Casimir inequalities for the spin-(½, 1, 1, 1) Heisenberg chain of corner-sharing pentagons

Each cell n ∈ ℤ has spins aₙ, bₙ, cₙ and dₙ of lengths ½, 1, 1 and 1 (ħ = 1), and

H = Σₙ [4 (aₙ·bₙ + bₙ·dₙ + dₙ·aₙ₊₁) + 3 (aₙ·cₙ + cₙ·aₙ₊₁)].

Bound the ground-state energy per cell, e, in exact rationals by adding angular momenta.

Bounds and percentage ranges are rounded outwards (lower ends down, upper ends up), but a fraction's decimal after ≈ is rounded to the nearest. The gap and percentages come from the printed bounds.

Averaged over n, let x = ⟨aₙ·bₙ + dₙ·aₙ₊₁⟩/2, y = ⟨bₙ·dₙ⟩ and z = ⟨aₙ·cₙ + cₙ·aₙ₊₁⟩/2, so that e = 8x + 4y + 6z. A block here is two groups of spins, with one coupling inside each and one between them. The pairs in a group of total length A add up to [A(A + 1) − Σs(s + 1)]/2, and groups of lengths A ≥ B have a scalar product in [−B(A + 1), AB]. A block's lowest level, averaged over its images under the lattice's symmetries, is a linear inequality on the means, and a linear program combines these.

Single bonds give x ≥ −1, y ≥ −2 and z ≥ −1, so e ≥ −8 − 8 − 6 = −22.

Blocks of three spins:
- a₂·(d₁ + b₂) ≥ −½×(2 + 1), so x ≥ −3/4 (the last optimum had −1).
- b₁·(a₁ + d₁) ≥ −1×(3/2 + 1), so x + y ≥ −5/2 (was −3).
- a₂·(c₁ + c₂) ≥ −½×(2 + 1), so z ≥ −3/4 (was −1).
Then e = 4x + 4(x + y) + 6z ≥ −3 − 10 − 9/2 = −35/2 = −17.5. An optimal point is x = −3/4, y = −7/4, z = −3/4.

Blocks of four spins:
- a₂·(c₁ + d₁ + b₂) ≥ −½×(3 + 1), so 2x + z ≥ −2 (was −9/4).
- a₂·(c₁ + d₁ + c₂) ≥ −½×(3 + 1), so x + 2z ≥ −2 (was −9/4).
Then e = 4(x + y) + (2/3)(2x + z) + (8/3)(x + 2z) ≥ −10 − 4/3 − 16/3 = −50/3 ≈ −16.6667. An optimal point is x = −2/3, y = −11/6, z = −2/3.

Blocks of five spins:
- a₂·(c₁ + d₁ + b₂ + c₂) ≥ −½×(4 + 1), so x + z ≥ −5/4 (was −4/3).
Then e = 4(x + y) + 2(x + z) + 2(x + 2z) ≥ −10 − 5/2 − 4 = −33/2 = −16.5. An optimal point is x = −1/2, y = −2, z = −3/4. Such blocks of six gain nothing in x, y and z alone.

Bring in the uncoupled p = ⟨bₙ·cₙ + cₙ·dₙ⟩/2, q = ⟨dₙ·bₙ₊₁⟩, r = ⟨cₙ·bₙ₊₁ + dₙ·cₙ₊₁⟩/2 and t = ⟨cₙ·cₙ₊₁⟩, which must cancel in the end:
- With c₁ + d₁ + b₂ + c₂ of length 0, 1, 2, 3 or 4, 8 a₂·(c₁ + d₁ + b₂ + c₂) + c₁·d₁ + c₁·b₂ + c₁·c₂ + d₁·b₂ + d₁·c₂ + b₂·c₂ is at least −4, −11, −13, −14 or −14, so 16x + 16z + 2p + q + 2r + t ≥ −14.
- With b₁ + d₁ of length 0, 1 or 2, −c₁·(b₁ + d₁) + b₁·d₁ is at least 0 − 2 = −2, −1 − 1 = −2 or −2 + 1 = −1, so y − 2p ≥ −2.
- With c₁ + d₁ and b₂ + c₂ of lengths (0, 0), (0, 1), (0, 2), (1, 0), (1, 1), (1, 2), (2, 0), (2, 1) or (2, 2), −3 (c₁ + d₁)·(b₂ + c₂) + c₁·d₁ + 3 b₂·c₂ is at least −8, −5, 1, −7, −7, −4, −5, −8 or −8, so 4p − 3q − 6r − 3t ≥ −8.
Then e = 2(x + y) + (3/8)(16x + 16z + 2p + q + 2r + t) + (11/8)y + (5/8)(y − 2p) + (1/8)(4p − 3q − 6r − 3t) ≥ −5 − 21/4 − 11/4 − 5/4 − 1 = −61/4 = −15.25. An optimal point is x = −1/2, y = −2, z = −13/24, p = 0, q = 1, r = 1/3, t = 1.

All two-group blocks of up to six among seven consecutive spins (ordered a₁, b₁, c₁, d₁, a₂, …), with 15 unknowns, give e ≥ −15.1445 from 13 inequalities, a separate certificate that is not printed. The uncoupled p, q, r and t were picked with hindsight, by trying subsets of the means in this program's certificate.

From above, take products of blocks in which two groups at full length are coupled to their least total spin. The projection theorem gives the moments, and a bond between blocks has their product. Periods of 1 and 2 cells were searched.
- Single spins, repeated every two cells: point a₁, d₁, b₂, c₂ up and b₁, c₁, a₂, d₂ down. Then x = −1/2, y = −1 and z = (−2×1/2 + 2×1/2)/4 = 0, so e ≤ −8.
- Pairs, repeated every cell: couple c₁ with a₁ to total spin ½, pointing up, so that ⟨a₁·c₁⟩ = −1, ⟨cᶻ₁⟩ = 2/3 and ⟨aᶻ₁⟩ = −1/6; couple b₁ with d₁ to a singlet, so that ⟨b₁·d₁⟩ = −2. Then x = 0, y = −2 and z = (−1 − 1/9)/2 = −5/9, so e ≤ −34/3 ≈ −11.3333.
- Up to five spins, repeated every two cells: couple a₁ + d₁ (spin 3/2) with b₁ to total spin ½, pointing up, so that ⟨a₁·b₁⟩ = −5/6, ⟨b₁·d₁⟩ = −5/3, ⟨aᶻ₁⟩ = 5/18, ⟨dᶻ₁⟩ = 5/9 and ⟨bᶻ₁⟩ = −1/3; couple c₁ + c₂ (spin 2) with a₂ to total spin 3/2, pointing down, so that, for example, ⟨c₁·a₂⟩ = −3/4, ⟨cᶻ₁⟩ = −9/10 and ⟨aᶻ₂⟩ = 3/10; couple b₂ with d₂ to a singlet, so that ⟨b₂·d₂⟩ = −2. Then x = (−5/6 + 2×0 + 1/6)/4 = −1/6, y = (−5/3 − 2)/2 = −11/6 and z = (−2×1/4 − 2×3/4)/4 = −1/2, so e ≤ −35/3 ≈ −11.6667.

Numerically, locally translation-invariant density matrices on 8 spins certify e ≥ −13.748 (1 s for the best cluster tried), and a matrix-product state of bond dimension 32 certifies e ≤ −13.595 (0.7 s). The gap between the rational bounds −15.1445 (from all two-group blocks) and −35/3 is 3.48, about 26% of |e| ≈ 13.595. By the numerical bounds, the rational lower bound's own error is 40 to 45% of that gap.

The matrix-product state has x = −0.3460, y = −1.8454, z = −0.5744, p = −0.0117, q = 0.1911, r = 0.3470 and t = 0.6210 (uncertified). Its excess over −61/4 is the sum of each inequality's slack times its multiplier:

inequality | slack | multiplier | product
x + y ≥ −5/2 | 0.3086 | 2 | 0.6172
16x + 16z + 2p + q + 2r + t ≥ −14 | 0.7563 | 3/8 | 0.2836
y ≥ −2 | 0.1546 | 11/8 | 0.2126
y − 2p ≥ −2 | 0.1780 | 5/8 | 0.1113
4p − 3q − 6r − 3t ≥ −8 | 3.4349 | 1/8 | 0.4294

These products, from the rounded means, add up to 1.6541.

With coupling J on the z bonds, e = 8x + 4y + 2Jz. Leaving out the uncoupled pairs, the inequalities above give:

J | optimal x, y, z | e ≥
0 to 2 | −3/4, −7/4, −1/2 | −13 − J
2 to 16 | −1/2, −2, −3/4 | −12 − (3/2)J